Two-electron density-matrix bounds for H₂SiP⁻ with Si–P at 4 Å, (10e, 9o)

The model geometry is planar C2v, with these bond lengths in Å: Si–P 2.02; each Si–H 1.53. Angle: H1–Si–H2 100°. From there Si–P is set to 4 Å, the pieces moving rigidly. H is the Coulomb Hamiltonian of 10 electrons in the 9 natural orbitals of a ¹A₁ CASSCF/cc-pVDZ solution, with 11 inner orbitals (7 a₁, 2 b₁, 2 b₂) kept full. This finite model is defined by its integrals in double precision, and its lower bounds say nothing about the continuum.

Orbitals (C2v labels; main atomic weights):
1 (b₂): P 3p
2 (a₁): σ(Si–H); H 1s 46%, Si 3s 45%
3 (b₂): σ(Si–H); H 1s 61%, Si 3p 38%
4 (a₁): σ(Si–P); Si 3p 40%, P 3p 31%
5 (b₁): π(Si–P); P 3p 51%, Si 3p 48%
6 (b₁): π*(Si–P); Si 3p 51%, P 3p 49%
7 (a₁): σ*(Si–P); P 3p 65%, Si 3s 14%
8 (a₁): σ*(Si–H); H 1s 43%, Si 3p 36%
9 (b₂): σ*(Si–H); Si 3p 57%, H 1s 39%

The determinant Φ with occupations |222220000⟩ lies at −630.5217 hartree. E is H's lowest singlet eigenvalue, in millihartree (mEh) from there, and −E will be called the correlation energy. How closely does each positivity condition bound E, and what does it forbid?

Energy bounds are rounded outwards (lower ones down, upper ones up). The gaps and percentages that follow come from the printed numbers, and are rounded down where marked ≥.

⟨H⟩ is linear in the one- and two-electron density matrices (the moments), so its minimum under conditions that every state obeys is a lower bound, here certified in interval arithmetic. The minimizing moments are called the optimum. With annihilators a, occupations n = a†a and their total N, ⟨B†B⟩ ≥ 0 for any linear combination B of monomials aa (D), a†a† (Q) or a†a (G). For aaa (T1) or a†aa (T2), the three-electron terms cancel in ⟨B†B + BB†⟩ ≥ 0. The moments are spin-invariant, and obey the sum rules ⟨X(N − 10)⟩ = ⟨XS_z⟩ = 0 for X = 1 or a†a. So the 10 electrons form 15 singlet and 30 triplet pairs, and the 8 holes 10 and 18. The 534 distinct moments fill blocks of these sizes.
operators | A₁ | A₂ | B₁ | B₂
D, Q, spin 0 | 19 | 6 | 8 | 12
D, Q, spin 1 | 10 | 6 | 8 | 12
G, spin 0 | 29 | 12 | 16 | 24
G, spin 1 | 29 | 12 | 16 | 24
T1, spin 1/2 | 72 | 48 | 52 | 68
T1, spin 3/2 | 20 | 24 | 18 | 22
T2, spin 1/2 | 220 | 144 | 158 | 207
T2, spin 3/2 | 92 | 72 | 70 | 90

H couples Φ by V = 126 mEh to a function with occupations |222202000⟩ that lies Δ = 32 above it, so those two alone reach about Δ/2 − √(V² + Δ²/4) = −111. Full CI (1,408 ¹A₁ functions) gives a state Ψ with the leading weights |222220000⟩ 0.439, |222202000⟩ 0.294, |222111100⟩ 0.128, |222020200⟩ 0.055, |222002200⟩ 0.050, |022220200⟩ 0.0030 and occupations 1.991, 1.982, 1.970, 1.648, 1.155, 0.844, 0.364, 0.024, 0.023. With such a weight, Φ may lie well above the Hartree–Fock determinant, which would make relative gaps look smaller. Another singlet lies only about 2.7 mEh higher, so an optimum may resemble a mixture of states more than Ψ. Ψ proves E ≤ −202.54 and is numerically exact, so a lower bound's gap to that is its own slack. Among cheaper upper bounds, CISD (73 functions) gives −163, CISDT (289 functions) gives −171 and CISDTQ (737 functions) gives −200.2.

In the ladder, Pauli caps each spin orbital at one electron. An eigenvalue is the least value of a condition's mean square over B with coefficients of norm 1, and the last column has those below −10⁻⁵ of the next two conditions, at each optimum.
conditions | E ≥ | gap | gap over −E | seconds | eigenvalues
D | −5495 | 5292.46 | 2613% | 0.2 | Q −4.0, G −20
D+Pauli | −4413 | 4210.46 | 2079% | 0.3 | Q −1.0, G −7.2
DQ | −1170 | 967.46 | 478% | 0.3 | G −1.8, T1 −0.50
DG | −258.9 | 56.36 | 28% | 0.4 | Q −0.30, T1 −0.30
DQG | −229.5 | 26.96 | 13% | 0.5 | T1 −0.065, T2 −0.11
DQG+T1 | −213.69 | 11.15 | 5.5% | 1.2 | T2 −0.038
DQG+T2 | −206.94 | 4.40 | 2.2% | 7.3 | T1 −0.0099
DQG+T1+T2 | −205.95 | 3.41 | 1.7% | 8.3 | –

D alone lets orbital 2 [σ(Si–H)] hold 4.90 electrons, and Pauli closes 20% of the D gap.

The D+Pauli optimum violates Q, for example on orbital 1 [P 3p]. For B = a†₁↑a†₁↓, B†B = (1−n₁↑)(1−n₁↓) = 1 − n₁↑ − n₁↓ + n₁↑n₁↓ has the mean 0.005 in Ψ, but −0.999 in that optimum. In all, Q closes 77% of the D+Pauli gap. Imposing this inequality alone gives E ≥ −4384, or 0.9% of the gain from Q.

The DQ optimum violates G, for example on orbitals 1 [P 3p], 5 [π(Si–P)] and 6 [π*(Si–P)]. Take B₁ = a†₅↑a₁↓ and B₂ = a†₆↑a₁↓.
rounded mean of | Ψ | DQ
B₁†B₁ = n₁↓(1−n₅↑) = n₁↓ − n₁↓n₅↑ | 0.421 | 0.117
B₂†B₂ = n₁↓(1−n₆↑) = n₁↓ − n₁↓n₆↑ | 0.575 | 0.087
B₁†B₂ = −n₁↓a†₆↑a₅↑ | 0.000 | 0.397
In the last column the cross term's size exceeds the Cauchy–Schwarz limit √(0.117×0.087) = 0.101. For B = B₁ − B₂, ⟨B†B⟩ = 0.117 + 0.087 − 2×0.397 = −0.590, against 0.996 in Ψ. In all, G closes 97% of the DQ gap. Imposing this 2×2 block alone gains next to nothing. All of G on these 3 orbitals gives E ≥ −1160, or 1.1% of the gain from G.

The DG optimum violates Q, for example on orbitals 4 [σ(Si–P)] and 7 [σ*(Si–P)]. Take B₁ = a†₇↑a†₇↓ and B₂ = a†₄↑a†₄↓.
rounded mean of | Ψ | DG
B₁†B₁ = (1−n₇↑)(1−n₇↓) = 1 − n₇↑ − n₇↓ + n₇↑n₇↓ | 0.750 | 0.653
B₂†B₂ = (1−n₄↑)(1−n₄↓) = 1 − n₄↑ − n₄↓ + n₄↑n₄↓ | 0.108 | 0.031
B₁†B₂ = a₇↓a₇↑a†₄↑a†₄↓ = a†₄↑a†₄↓a₇↓a₇↑ | −0.281 | −0.309
In the last column the cross term's size exceeds the Cauchy–Schwarz limit √(0.653×0.031) = 0.142. For B = B₁ + 2B₂, ⟨B†B⟩ = 0.653 + 4×0.031 − 4×0.309 = −0.459, against 0.058 in Ψ. In all, Q closes 52% of the DG gap. Imposing this 2×2 block alone gives E ≥ −258.1, or 2.7% of the gain from Q. All of Q on these 2 orbitals gives E ≥ −254.4, or 15% of that gain.

The DQG optimum violates T1, for example on orbitals 1 [P 3p], 4 [σ(Si–P)] and 7 [σ*(Si–P)]. Take B₁ = a₄↑a₁↓a₁↑ and B₂ = a₇↓a₇↑a₄↑ (braces are anticommutators).
rounded mean of | Ψ | DQG
{B₁†, B₁} = n₁↑n₁↓n₄↑ + (1−n₁↑)(1−n₁↓)(1−n₄↑) = 1 − n₁↑ − n₁↓ − n₄↑ + n₁↑n₁↓ + n₁↑n₄↑ + n₁↓n₄↑ | 0.819 | 0.675
{B₂†, B₂} = n₄↑n₇↑n₇↓ + (1−n₄↑)(1−n₇↑)(1−n₇↓) | 0.007 | 0.020
{B₁†, B₂} = [n₄↑ + (1−n₄↑)]a†₁↑a†₁↓a₇↓a₇↑ = a†₁↑a†₁↓a₇↓a₇↑ | −0.057 | −0.173
In the last column the cross term's size exceeds the Cauchy–Schwarz limit √(0.675×0.020) = 0.116. For B = B₁ + 3B₂, ⟨B†B + BB†⟩ = 0.675 + 9×0.020 − 6×0.173 = −0.183, against 0.540 in Ψ. In all, T1 closes 59% of the DQG gap. Imposing this 2×2 block alone gains next to nothing. All of T1 on these 3 orbitals gains next to nothing.

The DQG optimum violates T2, for example on orbitals 1 [P 3p], 5 [π(Si–P)] and 6 [π*(Si–P)]. Take B₁ = a†₁↓a₅↑a₁↑ and B₂ = a†₁↓a₆↑a₁↑.
rounded mean of | Ψ | DQG
{B₁†, B₁} = n₁↑(1−n₁↓)n₅↑ + (1−n₁↑)n₁↓(1−n₅↑) = n₁↓ − n₁↑n₁↓ + n₁↑n₅↑ − n₁↓n₅↑ | 0.000 | 0.050
{B₂†, B₂} = n₁↑(1−n₁↓)n₆↑ + (1−n₁↑)n₁↓(1−n₆↑) | 0.000 | 0.033
{B₁†, B₂} = [n₁↑(1−n₁↓) − (1−n₁↑)n₁↓]a†₅↑a₆↑ = (n₁↑ − n₁↓)a†₅↑a₆↑ | 0.000 | 0.065
In the last column the cross term's size exceeds the Cauchy–Schwarz limit √(0.050×0.033) = 0.041. For B = B₁ − B₂, ⟨B†B + BB†⟩ = 0.050 + 0.033 − 2×0.065 = −0.047, against 0.000 in Ψ. In all, T2 closes 84% of the DQG gap. Imposing this 2×2 block alone gains next to nothing. All of T2 on these 3 orbitals gains next to nothing.

The DQG+T1 optimum violates T2, for example on orbitals 6 [π*(Si–P)] and 7 [σ*(Si–P)]. For B = a†₇↓a₇↑a₆↑, {B†, B} = n₆↑n₇↑(1−n₇↓) + (1−n₆↑)(1−n₇↑)n₇↓ = n₇↓ + n₆↑n₇↑ − n₆↑n₇↓ − n₇↑n₇↓ has the mean 0.016 in Ψ, but −0.009 in that optimum. In all, T2 closes 69% of the DQG+T1 gap. Imposing this inequality alone gives E ≥ −213.65, or 0.5% of the gain from T2. All of T2 on these 2 orbitals gives E ≥ −213.65, or 0.5% of that gain.

The optima's moments, here and above, are uncertified. In this selection, n with no arrow counts both spins, and S is an orbital's spin.
rounded mean of | Ψ | DQG+T1+T2 | DQG+T1 | DQG | DQ
n₁ | 1.991 | 1.862 | 1.785 | 1.707 | 1.000
n₂ | 1.982 | 1.980 | 1.979 | 1.971 | 1.626
n₃ | 1.970 | 1.968 | 1.965 | 1.962 | 1.605
n₄ | 1.648 | 1.603 | 1.659 | 1.673 | 1.299
n₅ | 1.155 | 1.279 | 1.310 | 1.329 | 1.310
n₆ | 0.844 | 0.828 | 0.819 | 0.849 | 1.311
n₇ | 0.364 | 0.429 | 0.432 | 0.442 | 1.098
n₈ | 0.024 | 0.026 | 0.027 | 0.034 | 0.380
n₉ | 0.023 | 0.024 | 0.025 | 0.033 | 0.370
a†₆↑a†₆↓a₅↓a₅↑ | −0.424 | −0.380 | −0.357 | −0.310 | −0.011
a†₇↑a†₇↓a₄↓a₄↑ | −0.281 | −0.268 | −0.283 | −0.268 | −0.062
a†₉↑a†₉↓a₃↓a₃↑ | −0.061 | −0.061 | −0.066 | −0.075 | −0.095
S₆·S₇ | −0.079 | −0.066 | −0.076 | −0.075 | −0.003
S₄·S₅ | −0.078 | −0.067 | −0.067 | −0.083 | −0.061

So −205.95 ≤ E ≤ −202.54. CISD provably holds at least 163/229.5 ≥ 71.0% of the correlation energy by DQG, and 163/205.95 ≥ 79.1% by DQG+T1+T2.